He⁺ in a hard sphere with a cubic field

In atomic units and without spin, H = ½p² − 2/r − 10(x⁴ + y⁴ + z⁴ − 3x²y² − 3y²z² − 3z²x²) in the continuum ball r < 1, with ψ = 0 at its wall. Enclose E, the lowest level with L_z ≡ 1 mod 4 and odd parity in z. Levels are counted within that sector.

Bounds are rounded outwards (lower ones and floors down, upper ones up). Gaps come from the printed numbers.

Split off U = −10(x⁴ + y⁴ + z⁴ − 3x²y² − 3y²z² − 3z²x²), which is at least −10 in the ball. The rest separates, and local energies bound its first levels:
level | orbital (m) | at least | with U = −10
1 | 3d (1) | 13.31 | 3.31
2 | 5g (−3) | 30.58 | 20.58
3 | 5g (1) | 30.58 | 20.58
4 | 4d (1) | 37.25 | 27.25
5 | 7i (−3) | 52.55 | 42.55

Try f = r²(1 − r)Y(2, 1), where Y(ℓ, m) are normalized spherical harmonics with Condon–Shortley signs.
  (x⁴ + y⁴ + z⁴ − 3x²y² − 3y²z² − 3z²x²)Y(2, 1) = r⁴[−(4/21)Y(2, 1) + (5√6/231)Y(4, 1) − (5√42/231)Y(4, −3) + (5√30030/6006)Y(6, 5) + (5√455/429)Y(6, 1) + (0.033693)Y(6, −3)], and ⟨r⁴⟩ = 42/143.
With ⟨½p²⟩ = 18 and ⟨1/r⟩ = 3/2, E ≤ 18 − 3 + 80/143 ≤ 15.56, and the variance is 145.3. Temple's bound E ≥ ⟨H⟩ − variance/(ρ − ⟨H⟩) needs a floor ρ under level 2 but above ⟨H⟩, and 20.58 is one.

To raise it, replace U by sU − 10(1 − s), so that every level rises with s. A floor ρ for one level then stays valid at larger s. There, each negative root of (H − ρ)v = μ(H − ρ)²v in a basis gives a floor ρ + 1/μ for one of the levels below (Lehmann). With 168 polynomials, and each s chosen beforehand from their Ritz values:
s | floor used | new floors, from level 1 | seconds, given the matrices
1 | 42.55 for level 5 | 13.69, 30.16, 31.24, 37.62 | 0.01
With ρ = 30.16 as the floor for level 2, the single function f gives about 15.559 − 145.3/14.60, so E ≥ 5.6. Two orthogonal functions, each normalized, do better:
function | row of H | row of H² | coefficient
r²(1 − r)Y(2, 1) | 15.559, 7.585 | 387.433, 840.261 | 30
r²(1 − r)(r − 7/10)Y(2, 1) | 7.585, 45.068 | 840.261, 3769.090 | −7
That mixture has ⟨H⟩ ≈ 13025.732/949 ≈ 13.726, ⟨H²⟩ ≈ 180465.49/949 ≈ 190.164 and variance 1.76, so 13.61 ≤ E ≤ 13.73.

Lehmann's lower bound is Temple's for the best mixture. Here it and Ritz's upper bound use polynomials in r, x, y and z that vanish at the wall, and Δ ≈ 16.5 is the distance to level 2.
degree | functions | Lehmann from 20.58 | Lehmann from 30.16 | Ritz | gap/Δ | seconds, given the matrices
3 | 1 | −14 | 5.6 | 15.6 | 0.61 | 0.004
4 | 2 | 13.47 | 13.62 | 13.73 | 0.0067 | 0.003
5 | 5 | 13.47 | 13.621 | 13.716 | 0.0058 | 0.004
6 | 8 | 13.617 | 13.668 | 13.706 | 0.0023 | 0.003
7 | 14 | 13.640 | 13.674 | 13.695 | 0.0013 | 0.004
9 | 30 | 13.68992 | 13.69010 | 13.69023 | 7.9e-6 | 0.004
11 | 55 | 13.690160 | 13.690194 | 13.690218 | 1.5e-6 | 0.007
13 | 91 | 13.69021527 | 13.690215343 | 13.690215389 | 2.8e-9 | 0.01

The best function has ⟨x⁴ + y⁴ + z⁴ − 3x²y² − 3y²z² − 3z²x²⟩ ≈ −0.0353 (f has −0.0559), and its largest weights are 0.99916 on Y(2, 1), 4.0e-4 on Y(4, −3), 2.9e-4 on Y(6, 1), 9.2e-5 on Y(6, 5) and 5.7e-5 on Y(4, 1) (uncertified).

Scaling the applied field:
factor | steps in s | level 2's floor before | after | lower | upper
0.1 | 0 | 29.58 | 29.58 | 13.3504 | 13.3505
0.3 | 1 | 27.58 | 30.47 | 13.4297 | 13.4298
0.7 | 2 | 23.58 | 29.63 | 13.5817 | 13.5818
1 | 1 | 20.58 | 30.16 | 13.6902 | 13.6903
1.3 | 1 | 17.58 | 30.02 | 13.7938 | 13.7939